Be₃He¹³⁺ as a regular tetrahedron: a two-sided bound from Temple's inequality, with the next level bounded by Sturmians

An electron moves around these fixed nuclei, with positions (x, y, z) in bohr:
  1: charge 2 at (0.384, 0, 0.271)
  2: charge 4 at (0.084, 0.3, −0.153)
  3: charge 4 at (0.084, −0.3, −0.153)
  4: charge 4 at (−0.216, 0, 0.271)
E is the ground-state energy. In atomic units, without the constant repulsion between the nuclei, H = −∇²/2 + V, where V is the sum over the nuclei of −(charge)/(distance from the nucleus). Write Δ for ∇².
A variational calculation with many Gaussians gives E ≈ −28.332 (computed). It guides the search, but the proof does not rely on it. The task is to bound E from both sides, without a basis set. Proved bounds are rounded outwards at each step, and the window comes from the printed bounds.

Let E₁ be the next level among states that are even in y, as the lowest one is. On these states (H − E)(H − E₁) ≥ 0, as no level lies between. For a trial state with mean ⟨H⟩ < E₁ and variance σ² = ⟨H²⟩ − ⟨H⟩², that gives
  ⟨H⟩ − σ²/(E₁ − ⟨H⟩) ≤ E ≤ ⟨H⟩ (Temple's inequality).
E₁ may be replaced by a proved lower bound that is still above ⟨H⟩, but not by a variational estimate, which is too high. So first bound E₁ from below.

Let T = (k² − ∇²)/2. By the Birman–Schwinger principle, H has as many levels below −k²/2 as −kT⁻¹V has eigenvalues above k. For one nucleus of charge Z, that operator's eigenvalues are Z/n, and its eigenfunctions are the Sturmians of shell n, which are hydrogen-like orbitals that all have the exponent k. Keep the shells n ≤ N on each nucleus, and raise its other eigenvalues to Z/(N + 1). In the inner product ⟨f|T|g⟩, that gives
  −kT⁻¹V ≤ C + F,
where the number C is the sum of Z/(N + 1) over the nuclei, and F is the sum of Z(1/n − 1/(N + 1)) times the projection on each shell that is kept. F has finite rank, so its eigenvalues are those of a small matrix of the Sturmians' overlaps. These are polynomials times exponentials, such as (1 + kR) exp(−kR) for two 1s Sturmians a distance R apart. If C plus F's second largest eigenvalue on these states is at most k, then E₁ ≥ −k²/2. Each step tries one more shell on each group of nuclei, up to N = 3, and keeps the best if it gains enough. Here are the smallest such k, rounded up, as shells are added, where N is listed for the groups of nuclei {1} and {2, 3, 4}:
  N | size of the matrix | C | k | F's two largest eigenvalues | −k²/2, rounded down
  1, 1 | 3 | 7.000 | 8.95 | 2.123, 1.941 | −40.1
  2, 1 | 6 | 6.667 | 8.6 | 2.176, 1.932 | −37.0
  1, 2 | 10 | 5.000 | 7.57 | 3.179, 2.566 | −28.7 (kept)
  2, 2 | 13 | 4.667 | 7.23 | 3.373, 2.561 | −26.2
  1, 3 | 25 | 4.000 | 7.06 | 4.143, 3.054 | −25.0 (kept)
  2, 3 | 28 | 3.667 | 6.76 | 4.419, 3.083 | −22.9 (kept)
  3, 3 | 34 | 3.500 | 6.65 | 4.617, 3.146 | −22.2 (kept)
At k = 6.65, the condition was verified in interval arithmetic, which proves E₁ ≥ −22.2.

Terms that are alike share a coefficient, and are written as sums:
  Σ is over all the nuclei
  Σ_A is over nucleus 1
  Σ_B is over nuclei 2, 3 and 4
  Σ_K is over the pairs (1, 2), (1, 3) and (1, 4), 0.60 apart
  Σ_L is over the pairs (2, 3), (2, 4) and (3, 4), 0.60 apart
  Σ_T is over the triples (1, 2, 3), (1, 2, 4) and (1, 3, 4)
  Σ_U is over the triple (2, 3, 4)
Inside a sum, a, b and d are the electron's distances from the first, second and third nucleus. So |∇a| = 1 and Δa = 2/a, and c = ∇a·∇b is the cosine of the angle between the directions to the two nuclei. Also r² = x² + y² + z².

Now take ψ = P, with P a combination of Slater-like functions, so that Hψ = VP − ΔP/2. The variance is the mean square of Hψ/ψ − ⟨H⟩, the deviation of the local energy. The tables of regions show where that is large, but do not steer the search. Each round scans a fixed list of functions, with exponents and constants sized from the variational calculation, skipping any that are nearly combinations of those in use. Of the candidates that do not raise ⟨H⟩ too far, it keeps the one that gives the least σ². The others shown are sampled afterwards, favouring a low σ² or ⟨H⟩ but leaving out near-ties with the one kept. These rounds are only computed, and the last state is then treated rigorously.

Using the computed E, draw an exponent at random near 0.9√(−2E), and round it. Start with equal orbitals on all the nuclei, P = Σ(exp(−6.4a)).
Then ⟨H⟩ ≈ −25.5 and σ² ≈ 240. Temple's correction is about 240/3.3 ≈ 73.

Round 1. The variance comes from these regions:
  region | probability | share of σ² | mean deviation there
  within 0.2 of nucleus 1 | 10% | 54% | 20
  within 0.2 of nucleus 2, 3 or 4 | 30% | 32% | 5
  in between | 57% | 14% | −6
  over 0.5 from every nucleus | 3% | under 0.5% | −2.6
Some of the candidates have these Laplacians:
  f = Σ_L(exp(−10a − 10b)), Δf = Σ_L((−20/a − 20/b + 200 + 200c) exp(−10a − 10b)).
  f = Σ_L(exp(−3.2a − 3.2b)), Δf = Σ_L((−6.4/a − 6.4/b + 20.48(1 + c)) exp(−3.2a − 3.2b)).
  f = Σ_B(exp(−20a)), Δf = Σ_B((400 − 40/a) exp(−20a)).
With the coefficients that minimize σ² for each of the 83 candidates, the results include:
  function | its coefficient | ⟨H⟩ | σ²
  Σ_L(exp(−10a − 10b)) | −14 | −25.28 | 240
  Σ_L(exp(−3.2a − 3.2b)) | 9.3 | −28.22 | 5.40
  Σ_B(exp(−20a)) | −0.18 | −25.73 | 186
  Σ_U((a + b + d) exp(−2.2a − 2.2b − 2.2d)) | 14 | −27.87 | 16.3
Keep Σ_L(exp(−3.2a − 3.2b)). Rounded, P = Σ(exp(−6.4a)) + 9 Σ_L(exp(−3.2a − 3.2b)).
Then ⟨H⟩ ≈ −28.22 and σ² ≈ 5.4. Temple's correction is about 5.4/6.0 ≈ 0.90.

Round 2. The variance comes from these regions:
  region | probability | share of σ² | mean deviation there
  within 0.2 of nucleus 1 | 2% | 39% | 1
  within 0.2 of nucleus 2, 3 or 4 | 25% | 25% | −0.7
  in between | 69% | 35% | 0.2
  over 0.5 from every nucleus | 4% | 1% | 1.1
Some of the candidates have these Laplacians:
  f = Σ_K((a − b)² exp(−3.2a − 3.2b)), Δf = Σ_K((4(a − b)/a − 6.4(a − b)²/a − 4(a − b)/b − 6.4(a − b)²/b + 4(1 − c) + 20.48(1 + c)(a − b)²) exp(−3.2a − 3.2b)).
  f = Σ_K(exp(−6.4a)/(0.3 + b)), Δf = Σ_K((−12.8/(a(0.3 + b)) + 40.96/(0.3 + b) − 2/(b(0.3 + b)²) + 12.8c/(0.3 + b)² + 2/(0.3 + b)³) exp(−6.4a)).
  f = r² exp(−6.4√(0.1 + r²)), Δf = (6 + 40.96r⁴/(0.1 + r²) + 6.4r⁴/((0.1 + r²)√(0.1 + r²)) − 44.8r²/√(0.1 + r²)) exp(−6.4√(0.1 + r²)).
  f = Σ_K(exp(−1.28a − 5.12b)), Δf = Σ_K((−2.56/a − 10.24/b + 1.6384(17 + 8c)) exp(−1.28a − 5.12b)).
  f = Σ_K((a + b) exp(−3.2a − 3.2b)), Δf = Σ_K((2/a − 6.4(a + b)/a + 2/b − 6.4(a + b)/b − 12.8(1 + c) + 20.48(1 + c)(a + b)) exp(−3.2a − 3.2b)).
With the coefficients that minimize σ² for each of the 82 candidates, the results include:
  function | its coefficient | ⟨H⟩ | σ²
  Σ_K((a − b)² exp(−3.2a − 3.2b)) | −4.6 | −28.293 | 1.37
  Σ_K(exp(−6.4a)/(0.3 + b)) | −0.19 | −28.209 | 3.10
  r² exp(−6.4√(0.1 + r²)) | no gain (meaning under about 1%)
  Σ_K(exp(−1.28a − 5.12b)) | 8.8 | −28.311 | 0.937
  Σ_K((a + b) exp(−3.2a − 3.2b)) | 0.60 | −28.236 | 5.27
Keep Σ_K(exp(−1.28a − 5.12b)). Rounded, P = Σ(exp(−6.4a)) + 16 Σ_L(exp(−3.2a − 3.2b)) + 9 Σ_K(exp(−1.28a − 5.12b)).
Then ⟨H⟩ ≈ −28.31 and σ² ≈ 0.94. Temple's correction is about 0.94/6.1 ≈ 0.15.

Round 3. The variance comes from these regions:
  region | probability | share of σ² | mean deviation there
  within 0.2 of nucleus 1 | 2% | 16% | −2.4
  within 0.2 of nucleus 2, 3 or 4 | 27% | 42% | 0.3
  in between | 68% | 36% | −0.1
  over 0.5 from every nucleus | 3% | 6% | 1.1
Some of the candidates have these Laplacians:
  f = Σ_K(ab exp(−5a − 5b)), Δf = Σ_K((2a/b + 2b/a − 10a(2 + c) − 10b(2 + c) + 2c + 50ab(1 + c)) exp(−5a − 5b)).
  f = Σ_L(b² exp(−6.4a) + a² exp(−6.4b)), Δf = Σ_L((6 − 12.8b²/a + 40.96b² − 25.6bc) exp(−6.4a) + (6 − 12.8a²/b + 40.96a² − 25.6ac) exp(−6.4b)).
  f = Σ_K((b² − a²) exp(−20b)), Δf = Σ_K((40a²/b − 120b − 400a² + 80ac + 400b²) exp(−20b)).
  f = Σ_K(ab exp(−10a − 10b)), Δf = Σ_K((2a/b + 2b/a − 20a(2 + c) − 20b(2 + c) + 2c + 200ab(1 + c)) exp(−10a − 10b)).
With the coefficients that minimize σ² for each of the 81 candidates, the results include:
  function | its coefficient | ⟨H⟩ | σ²
  Σ_K(ab exp(−5a − 5b)) | 28 | −28.318 | 0.551
  Σ_L(b² exp(−6.4a) + a² exp(−6.4b)) | 0.33 | −28.306 | 0.911
  Σ_K((b² − a²) exp(−20b)) | no gain
  Σ_K(ab exp(−10a − 10b)) | 610 | −28.322 | 0.661
  Σ_T(exp(−2.2a − 2.2b − 2.2d)) | 3.0 | −28.320 | 0.673
Keep Σ_K(ab exp(−5a − 5b)). Rounded, P = Σ(exp(−6.4a)) + 9 Σ_L(exp(−3.2a − 3.2b)) + 5 Σ_K(exp(−1.28a − 5.12b)) + 30 Σ_K(ab exp(−5a − 5b)).
Then ⟨H⟩ ≈ −28.317 and σ² ≈ 0.56. Temple's correction is about 0.56/6.1 ≈ 0.092.

Round 4. The variance comes from these regions:
  region | probability | share of σ² | mean deviation there
  within 0.2 of nucleus 1 | 2% | 18% | −0.6
  within 0.2 of nucleus 2, 3 or 4 | 26% | 28% | within ±0.05
  in between | 68% | 46% | within ±0.05
  over 0.5 from every nucleus | 4% | 8% | 1.0
Some of the candidates have these Laplacians:
  f = Σ_K(b² exp(−6.4a)), Δf = Σ_K((6 − 12.8b²/a + 40.96b² − 25.6bc) exp(−6.4a)).
  f = Σ_A(exp(−20a)), Δf = Σ_A((400 − 40/a) exp(−20a)).
  f = Σ_K((a² − b²) exp(−10a)), Δf = Σ_K((−60a + 20b²/a + 100a² − 100b² + 40bc) exp(−10a)).
  f = Σ_K(a² exp(−6.4b)), Δf = Σ_K((6 − 12.8a²/b + 40.96a² − 25.6ac) exp(−6.4b)).
  f = Σ_K((a + b)² exp(−3.2a − 3.2b)), Δf = Σ_K((4(a + b)/a − 6.4(a + b)²/a + 4(a + b)/b − 6.4(a + b)²/b + 4(1 + c) − 25.6(1 + c)(a + b) + 20.48(1 + c)(a + b)²) exp(−3.2a − 3.2b)).
With the coefficients that minimize σ² for each of the 80 candidates, the results include:
  function | its coefficient | ⟨H⟩ | σ²
  Σ_K(b² exp(−6.4a)) | −0.35 | −28.325 | 0.283
  Σ_A(exp(−20a)) | no gain
  Σ_K((a² − b²) exp(−10a)) | 0.19 | −28.320 | 0.474
  Σ_K(a² exp(−6.4b)) | 0.47 | −28.316 | 0.492
  Σ_T(exp(−2.2a − 2.2b − 2.2d)) | 0.77 | −28.317 | 0.524
  Σ_K((a + b)² exp(−3.2a − 3.2b)) | −0.72 | −28.325 | 0.422
Keep Σ_K(b² exp(−6.4a)). Rounded, P = Σ(exp(−6.4a)) + 5.3 Σ_L(exp(−3.2a − 3.2b)) + 1.6 Σ_K(exp(−1.28a − 5.12b)) + 23 Σ_K(ab exp(−5a − 5b)) − 0.35 Σ_K(b² exp(−6.4a)).
Then ⟨H⟩ ≈ −28.325 and σ² ≈ 0.29. Temple's correction is about 0.29/6.1 ≈ 0.048.

Round 5. The variance comes from these regions:
  region | probability | share of σ² | mean deviation there
  within 0.2 of nucleus 1 | 2% | 11% | 0.1
  within 0.2 of nucleus 2, 3 or 4 | 26% | 19% | −0.05
  in between | 68% | 57% | −0.02
  over 0.5 from every nucleus | 4% | 13% | 0.7
Some of the candidates have these Laplacians:
  f = exp(−6.4√(0.3 + r²)), Δf = (40.96r²/(0.3 + r²) + 6.4r²/((0.3 + r²)√(0.3 + r²)) − 19.2/√(0.3 + r²)) exp(−6.4√(0.3 + r²)).
  f = exp(−10√(0.3 + r²)), Δf = (100r²/(0.3 + r²) + 10r²/((0.3 + r²)√(0.3 + r²)) − 30/√(0.3 + r²)) exp(−10√(0.3 + r²)).
  f = Σ_B(a exp(−6.4a)), Δf = Σ_B((2/a − 25.6 + 40.96a) exp(−6.4a)).
With the coefficients that minimize σ² for each of the 79 candidates, the results include:
  function | its coefficient | ⟨H⟩ | σ²
  exp(−6.4√(0.3 + r²)) | 3.9 | −28.3242 | 0.262
  Σ_L(exp(−10a − 10b)) | −9.5 | −28.3246 | 0.221
  exp(−10√(0.3 + r²)) | 63 | −28.3285 | 0.157
  Σ_B(a exp(−6.4a)) | no gain
Keep exp(−10√(0.3 + r²)). Rounded, P = Σ(exp(−6.4a)) + 4.7 Σ_L(exp(−3.2a − 3.2b)) + 2 Σ_K(exp(−1.28a − 5.12b)) + 20 Σ_K(ab exp(−5a − 5b)) − 0.34 Σ_K(b² exp(−6.4a)) + 60 exp(−10√(0.3 + r²)).
Then ⟨H⟩ ≈ −28.329 and σ² ≈ 0.16. Temple's correction is about 0.16/6.1 ≈ 0.026.

Round 6. The variance comes from these regions:
  region | probability | share of σ² | mean deviation there
  within 0.2 of nucleus 1 | 2% | 8% | 0.3
  within 0.2 of nucleus 2, 3 or 4 | 26% | 35% | −0.16
  in between | 68% | 42% | 0.03
  over 0.5 from every nucleus | 4% | 15% | 0.4
Some of the candidates have these Laplacians:
  f = Σ_B(a² exp(−20a)), Δf = Σ_B((6 − 120a + 400a²) exp(−20a)).
  f = Σ_L((a − b)² exp(−3.2a − 3.2b)), Δf = Σ_L((4(a − b)/a − 6.4(a − b)²/a − 4(a − b)/b − 6.4(a − b)²/b + 4(1 − c) + 20.48(1 + c)(a − b)²) exp(−3.2a − 3.2b)).
  f = Σ_B(exp(−6.4a)), Δf = Σ_B((40.96 − 12.8/a) exp(−6.4a)).
  f = Σ_K((a² − b²) exp(−20a)), Δf = Σ_K((−120a + 40b²/a + 400a² − 400b² + 80bc) exp(−20a)).
With the coefficients that minimize σ² for each of the 77 candidates, the results include:
  function | its coefficient | ⟨H⟩ | σ²
  Σ_B(a² exp(−20a)) | 6.9 | −28.3288 | 0.131
  Σ_K(ab exp(−10a − 10b)) | 72 | −28.3287 | 0.146
  Σ_L((a − b)² exp(−3.2a − 3.2b)) | 1.3 | −28.3294 | 0.144
  Σ_B(exp(−6.4a)) | no gain
  Σ_L(exp(−10a − 10b)) | −7.8 | −28.3286 | 0.118
  Σ_K((a² − b²) exp(−20a)) | −0.011 | −28.3283 | 0.155
Keep Σ_L(exp(−10a − 10b)). Rounded, P = Σ(exp(−6.4a)) + 4.7 Σ_L(exp(−3.2a − 3.2b)) + 2 Σ_K(exp(−1.28a − 5.12b)) + 19 Σ_K(ab exp(−5a − 5b)) − 0.36 Σ_K(b² exp(−6.4a)) + 60 exp(−10√(0.3 + r²)) − 8 Σ_L(exp(−10a − 10b)).
Then ⟨H⟩ ≈ −28.329 and σ² ≈ 0.12. Temple's correction is about 0.12/6.1 ≈ 0.020.
One more round still finds a gain, but only six rounds were planned, so stop here.

For the last state kept, integration with interval arithmetic on boxes, with separate bounds at the nuclei and far away, gives −28.3304 ≤ ⟨H⟩ ≤ −28.3269 and σ² ≤ 0.121. Temple's correction is at most 0.121/6.12 ≤ 0.0198, which proves −28.3502 ≤ E ≤ −28.3269, a window of 0.023.